Rydberg blockade on a 12-site fragment of the body-centred cubic lattice, at detuning Δ = 1

Among 12 atoms, the blockaded pairs are 1–4, 1–5, 1–6, 2–5, 2–6, 2–7, 2–8, 3–7, 3–8, 3–9, 4–10, 5–10, 5–11, 6–10, 6–11, 7–11, 7–12, 8–11, 8–12, 9–12. No such pair may be doubly excited. In units of half the Rabi frequency, H = −Σ σˣᵢ − Δk on the allowed configurations, where k counts excited atoms and Δ = 1. Bound the lowest energy E₀.

Bounds, including those on Hψ/ψ, ⟨k⟩ and the cliques' levels, are rounded outwards (lower ones down, upper ones up). Widths come from the printed bounds.

Keeping the blockade only inside the cliques {1,4}, {2,5}, {3,8}, {6,10}, {7,11}, {9,12} enlarges the space, which can only lower the energy. Each clique is then a superatom whose drive grows as √size, with lowest level −(1 + √(1 + 4×2))/2 = −2, so E₀ ≥ −6×2 = −12.

Off-diagonal elements are ≤ 0, so E₀ ≥ min Hψ/ψ for any ψ > 0 (Barta). The N(k) configurations with k excitations leave at most F(k) atoms free to be excited. Take ψ = 1ᵏ. Then Hψ/ψ (last column) is lowest for an excited set that leaves the most free:
k | N | such a set | its free atoms | F | −k − k − F ≥
0 | 1 | {} | {1…12} | 12 | −12
1 | 12 | {4} | {2,3,5…9,11,12} | 9 | −11
2 | 46 | {1,10} | {2,3,7,8,9,11,12} | 7 | −11
3 | 70 | {4,5,6} | {3,7,8,9,12} | 5 | −11
4 | 49 | {1,2,10,11} | {3,9,12} | 3 | −11
5 | 16 | {1,2,3,10,11} | {12} | 1 | −11
6 | 2 | {1,2,3,10,11,12} | {} | 0 | −12
So this ψ gives E₀ ≥ −12.00. From above, ψ = 1.4ᵏ weights the rows by N×1.96ᵏ ≈ 1, 23.5, 177, 527, 723, 463, 113. The unrounded weights give ⟨k⟩ ≥ 3.869, so E₀ ≤ −(1 + 2/1.4)⟨k⟩ ≤ −9.39.

Now let ψ be any function of k. Barta gives E₀ ≥ −11.05 if every ratio r(k) = ψ(k+1)/ψ(k) has F(k)r(k) ≤ 11.05 − k − k/r(k−1). Rounding each down:
  r(0) = 11.05/12 → 0.92
  r(1) = (11.05 − 1 − 1/0.92)/9 → 0.995
  r(2) = (11.05 − 2 − 2/0.995)/7 → 1.005
  r(3) = (11.05 − 3 − 3/1.005)/5 → 1.012
  r(4) = (11.05 − 4 − 4/1.012)/3 → 1.032
  r(5) = (11.05 − 5 − 5/1.032)/1 → 1.205
and finally 11.05 − 6 − 6/1.205 ≈ 0.071 ≥ 0. This is a tridiagonal eigenproblem with squared off-diagonals (k+1)F(k) = 12, 18, 21, 20, 15, 6. Rayleigh's upper bound replaces F(k) by its mean (k+1)N(k+1)/N(k), giving 12, 2²×46/12 ≈ 15.3, 3²×70/46 ≈ 13.7, 4²×49/70 ≈ 11.2, 5²×16/49 ≈ 8.16, 6²×2/16 ≈ 4.50.

Barta's and Rayleigh's bounds, each optimized separately, with parameters counted after symmetry and widths relative to the 3.8047 that driving provably gains below −6:
  ψ(k), from the two tridiagonal eigenvalues (6 parameters): [−11.0439, −9.4610], 42%
  a factor per excited atom (4 parameters): [−12.0000, −9.7894], 58%
  × a function of k (9 parameters): [−10.9858, −9.7909], 31%
  × a factor per free atom (13 parameters): [−10.0248, −9.7969], 6.0%
  × second-neighbour pair factors (18 parameters): [−9.9711, −9.7975], 4.6%
  eigenvector (all 196 configurations): [−9.8048, −9.8047]

Elsewhere ψ(k) gives [−2.61, −2.47] at Δ = −4, [−7.80, −6.49] at Δ = 0, [−15.25, −14.06] at Δ = 2 and [−120.31, −120.22] at Δ = 20. For large Δ the ends approach −6Δ − 6/Δ and −6Δ − 4.50/Δ.